32 particles with the Coulomb repulsion 1/r in a periodic 3D cell

32 identical classical particles lie in a periodic cell of volume 32, which is a cube. They and their images interact by v(r) = 1/r, in a uniform neutralizing background. Enclose e₀, the least value of the energy per particle e.

Bounds are rounded outwards (lower ones down, upper ones up). Gaps come from the printed bounds.

The edges are 3.175, 3.175, 3.175, and the wave exp(2πik·x) with indices (n₁ n₂ n₃) has k² = q/10.079, where q = n₁² + n₂² + n₃². Take Ewald's split v = s + w with s = erfc(√π r)/r, and let a hat denote the Fourier transform. Then e = b + ½ Σ s(r) + ½ Σ m ŵ(k). The first sum is over a particle's partners and images, averaged over particles, and the second over k ≠ 0, with m = |Σ exp(2πik·x)|²/1024. The constant is b = [−ŝ(0) − w(0)]/2 = −1.5. Both sums are nonnegative, and a particle's own images give 1.65×10⁻¹⁵, so e₀ ≥ −1.5000.

A Bravais lattice fits if its reciprocal basis has integer indices with determinant ±32. The best found are:
basis | q | first three r (partners) | ½ Σ s | ½ Σ m ŵ | e, at most
(2 2 2) (2 −2 2) (2 2 −2) | 12, 12, 12 | 1.122 (12), 1.587 (6), 1.944 (24) | 0.02633 | 0.02953 | −1.4441
(1 −1 −3) (1 3 1) (3 −2 0) | 11, 11, 13 | 0.972 (2), 1.078 (2), 1.148 (2) | 0.03105 | 0.03340 | −1.4355
(1 1 3) (3 −1 1) (2 2 −2) | 11, 11, 12 | 0.972 (2), 1.122 (6), 1.255 (4) | 0.0313 | 0.0340 | −1.4347
(1 0 3) (2 −2 −2) (2 2 −2) | 10, 12, 12 | 1.012 (4), 1.122 (2), 1.255 (4) | 0.0312 | 0.0343 | −1.4345
None of 304 numerical descents beats the first.

Following Delsarte and Yudin, move a function g(x) = Σ g_k cos(2πk·x)/32 from the first sum to the second. Both stay nonnegative if g lies below s summed over images and g_k ≥ −ŵ(k), and the bound rises by [g₀ − g(0)]/2. Linear programs find g, and Taylor bounds on boxes prove the inequality. Gaps are relative to the 0.0559 between b and the upper bound. Unused waves have g_k = 0, so their ½ Σ m ŵ is dropped, which is listed for the best trial on the same scale. The relaxed (dual) optimum can give an unused wave an impossible m ≤ −0.002, and the first with k² < 5.5 is named.
q up to | waves | lower bound | gap | dropped | violated | seconds
3 | 26 | −1.4966 | 94% | 53% | m(2 0 0) = −0.77 | 0.08
6 | 80 | −1.4788 | 62% | 53% | m(2 2 0) = −0.15 | 0.2
12 | 178 | −1.4747 | 55% | 7.4% | m(3 2 2) = −0.12 | 0.4
24 | 484 | −1.4468 | 4.8% | under 0.1% | m(4 3 0) = −0.048 | 0.7
36 | 924 | −1.4462 | 3.8% | under 0.1% | m(6 2 0) = −0.029 | 1.9
49 | 1418 | −1.4462 | 3.8% | under 0.1% | m(5 5 1) = −0.020 | 2.6
So −1.4462 ≤ e₀ ≤ −1.4441.

Some waves of the best certificate, with m averaged over those related by symmetry (uncertified; 0 means zero within the solvers' tolerance):
indices | number | q | k | ŵ | ŵ + g_k | m, relaxed | m, trial
(1 0 0) | 6 | 1 | 0.315 | 2.35 | 2.34 | 0 | 0
(1 1 0) | 12 | 2 | 0.445 | 0.860 | 0.842 | 0 | 0
(1 1 1) | 8 | 3 | 0.546 | 0.420 | 0.395 | 0 | 0
(2 0 0) | 6 | 4 | 0.630 | 0.231 | 0.205 | 0 | 0
(2 1 0) | 24 | 5 | 0.704 | 0.135 | 0.108 | 0 | 0
(2 1 1) | 24 | 6 | 0.772 | 0.0824 | 0.0576 | 0 | 0
(2 2 0) | 12 | 8 | 0.891 | 0.0331 | 0.0137 | 0 | 0
(2 2 1) | 24 | 9 | 0.945 | 0.0216 | 0.00639 | 0 | 0
(3 0 0) | 6 | 9 | 0.945 | 0.0216 | 0.00586 | 0 | 0
(3 1 0) | 24 | 10 | 0.996 | 0.0142 | 0.0018 | 0 | 0
(3 1 1) | 24 | 11 | 1.045 | 0.00946 | 0 | 0.067 | 0
(2 2 2) | 8 | 12 | 1.091 | 0.00635 | 0 | 0.0084 | 1
(3 2 0) | 24 | 13 | 1.136 | 0.00429 | 0 | 0.25 | 0
(3 2 1) | 48 | 14 | 1.179 | 0.00292 | 0 | 0.099 | 0
(4 0 0) | 6 | 16 | 1.260 | 0.00137 | 0 | 0.23 | 1
(3 2 2) | 24 | 17 | 1.299 | 0.000943 | 0.00045 | 0 | 0
(4 1 0) | 24 | 17 | 1.299 | 0.000943 | 0.00065 | 0 | 0
(4 4 0) | 12 | 32 | 1.782 | 4.67×10⁻⁶ | 8.6×10⁻⁵ | 0 | 1
Over all waves, and from unrounded values, the trial's ½ Σ (ŵ + g_k) m is 26% of the gap, with 26% from (4 4 0), and its pairs' s − g is the rest.

The infinite bcc crystal has e = −1.4442. That lies within the enclosure, so no frustration is proved.